The four lowest ¹P° levels of Ar¹⁴⁺, by Lehmann's method

Ar¹⁴⁺ has four electrons around a clamped point nucleus of charge Z = 18. In the continuum, H = Σᵢ(pᵢ²/2 − 18/rᵢ) + Σᵢ<ⱼ 1/rᵢⱼ hartree. The sector ¹P° has spin 0, L = 1 and odd parity, with multiplets at E₁ ≤ E₂ ≤ …. Enclose E₁, E₂, E₃ and E₄.

Bounds and ranges are rounded outwards (lower ends down, upper ends up), with c and η rounded up. Gaps and the last table's ranges come from the printed numbers.

For a large nuclear charge Z, first-order perturbation theory gives:
order as Z → ∞ | configuration | energy | at Z = 18
1 | 1s²2s2p | −(5/4)Z² + 1.6827Z | −374.71
2 | 87.6% 1s²2s3p, 11.3% 1s²2p3s and 1.1% 1s²2p3d | −(85/72)Z² + 1.3204Z | −358.73
3 | 88.5% 1s²2p3s, 11.5% 1s²2s3p and traces of others | −(85/72)Z² + 1.3837Z | −357.59
4 | 98.9% 1s²2p3d, 0.9% 1s²2s3p and 0.2% 1s²2p3s | −(85/72)Z² + 1.4385Z | −356.61
5 | 98.0% 1s²2s4p, 1.6% 1s²2p4s and 0.4% 1s²2p4d | −(37/32)Z² + 1.1977Z | −353.07

Lehmann's method needs a proved count of the ¹P° levels below some ρ. Bazley's inequality 1/r₁₂ ≥ P(P r₁₂ P)⁻¹P gives solvable Hamiltonians below H, where P projects on pairs from a set of hydrogenic and compact Slater-type orbitals. All omitted orbitals of each l are lowered to the first of them (marked ≥) and feel no repulsion, so the lowest state that uses one is infinitely degenerate, and caps every bound.
orbitals | states | cap (core + omitted orbitals) | E₁ ≥ | E₂ ≥ | E₃ ≥ | E₄ ≥ | E₅ ≥
no repulsion | – | – | −405 | −382.5 | −382.5 | −382.5 | −374.625
1s–4s, 2p–4p, 3d–4d | 588 | ²S + ≥5p at −356.264 | −380.314 | −363.272 | −362.374 | −361.502 | −357.339
1s–4s, 2p–4p, 3d–4d + 2 compact | 1272 | ²S + ≥5p at −354.094 | −377.886 | −361.039 | −360.223 | −359.452 | −355.155
1s–5s, 2p–5p, 3d–4d + 5 compact | 5982 | ²P° + ≥5d at −352.507 | −376.997 | −360.318 | −359.432 | −358.778 | −354.471
1s–5s, 2p–5p, 3d–4d + 14 compact | 37180 | ²P° + ≥5d at −352.113 | −376.353 | −359.862 | −358.880 | −358.320 | −354.085

From above, 550 Gaussians exp(−Σ aᵢⱼ rᵢ·rⱼ) times one component of a vector u, with u linear in the rᵢ, projected on ¹P°, give E₁ ≤ −375.8450, E₂ ≤ −359.503, E₃ ≤ −358.481 and E₄ ≤ −357.682. E₁ and E₂ are at least 15 apart; E₂ and E₃ are at least 0.62 apart; E₃ and E₄ are at least 0.16 apart; E₄ and E₅ are at least 3.5 apart. So exactly four levels lie below ρ = −354.085.

If (H − x)(H − ρ)/(H + c) is negative on a j-dimensional trial space, with H + c > 0, at least j levels lie between x and ρ. For normalized Ritz vectors ψᵢ with values Uᵢ, the inverse is needed only on Rᵢ = (H − Uᵢ)ψᵢ, and only from above (Goerisch). Split H into kinetic and potential energy, T + V. In this sector H ≥ −376.353, so a dilation gives 0.8T + V ≥ −376.353/0.8. Hence H + c ≥ 0.2(T + 40) for c = 479 ≥ 0.2 × 40 + 376.353/0.8. Heat kernels then give a matrix η ≥ ⟨Rᵢ,(T + 40)⁻¹Rⱼ⟩. As (ρ + c)/0.2 ≤ 625, level i loses about 625ηᵢᵢ/(ρ − Uᵢ) while that is well below the spacings. Otherwise a higher vector's loss can drag down the levels beneath it. The proved bounds solve the whole 4×4 problem, in ball arithmetic.
30 Gaussians (4.5 s): U = −375.269, −358.935, −357.600, −353.033. The last isn't below ρ, so this count gives no lower bound.
90 Gaussians (21 s):
  U₁ = −375.733, ‖R₁‖² = 6580, η₁₁ = 0.0937, proved E₁ ≥ −392.7
  U₂ = −359.371, ‖R₂‖² = 11800, η₂₂ = 0.109, proved E₂ ≥ −378.7
  U₃ = −358.351, ‖R₃‖² = 11600, η₃₃ = 0.111, proved E₃ ≥ −372.8
  U₄ = −357.328, ‖R₄‖² = 12800, η₄₄ = 0.258, proved E₄ ≥ −370.4
250 Gaussians (140 s):
  U₁ = −375.833, ‖R₁‖² = 4320, η₁₁ = 0.0122, proved E₁ ≥ −376.185
  U₂ = −359.492, ‖R₂‖² = 4430, η₂₂ = 0.0122, proved E₂ ≥ −362.70
  U₃ = −358.467, ‖R₃‖² = 4250, η₃₃ = 0.0140, proved E₃ ≥ −360.86
  U₄ = −357.654, ‖R₄‖² = 4890, η₄₄ = 0.0298, proved E₄ ≥ −360.40
550 Gaussians (750 s):
  U₁ = −375.8450, ‖R₁‖² = 1460, loss ≈ 625 × 0.00161/21.8 = 0.046, proved E₁ ≥ −375.8913
  U₂ = −359.503, ‖R₂‖² = 1600, loss ≈ 625 × 0.00200/5.42 = 0.23, proved E₂ ≥ −359.736
  U₃ = −358.481, ‖R₃‖² = 1540, loss ≈ 625 × 0.00231/4.40 = 0.33, proved E₃ ≥ −358.810
  U₄ = −357.682, ‖R₄‖² = 2570, loss ≈ 625 × 0.00604/3.60 = 1.0, proved E₄ ≥ −358.72

Lower bounds with 550 Gaussians, and gaps relative to binding energies of about 29.3, 13.0, 12.0 and 11.2:
method | E₁ | E₂ | E₃ | E₄
comparison Hamiltonian | −376.353 (1.7%) | −359.862 (2.8%) | −358.880 (3.3%) | −358.320 (5.7%)
Lehmann without the weight 1/(H + c) | −1075 (2400%) | −708 (2700%) | −654 (2500%) | −442.6 (758%)
one vector, ρ = the next comparison level | −375.9049 (0.20%) | −361.39 (15%) | −366.48 (67%) | −358.73 (9.4%)
one vector, ρ = the bound just proved for the level above | no bound | no bound | no bound | −358.73 (9.4%)
all four vectors together | −375.8913 (0.16%) | −359.736 (1.8%) | −358.810 (2.7%) | −358.72 (9.3%)
For E₁, moving ρ from −359.862 to −354.085 by including the higher vectors narrows the gap by a factor of 1.3.

The ¹P° continuum starts at the lowest ²S level of Ar¹⁵⁺, which a separate calculation puts in [−346.500, −346.498]. The best enclosures follow, with each binding energy also written as 112.5/ν². The last two columns are the trial states', and uncertified.
i | Eᵢ | Eᵢ − E₁ | binding | ν | ⟨Σrᵢ⟩ | repulsion
1 | [−375.8913, −375.8450] | 0 | [29.345, 29.394] | [1.9563, 1.9580] | 0.852 | 28.01
2 | [−359.736, −359.503] | [16.10, 16.39] | [13.00, 13.24] | [2.914, 2.942] | 1.33 | 22.22
3 | [−358.810, −358.481] | [17.03, 17.42] | [11.98, 12.32] | [3.021, 3.065] | 1.34 | 23.12
4 | [−358.320, −357.682] | [17.52, 18.21] | [11.18, 11.83] | [3.083, 3.173] | 1.19 | 23.73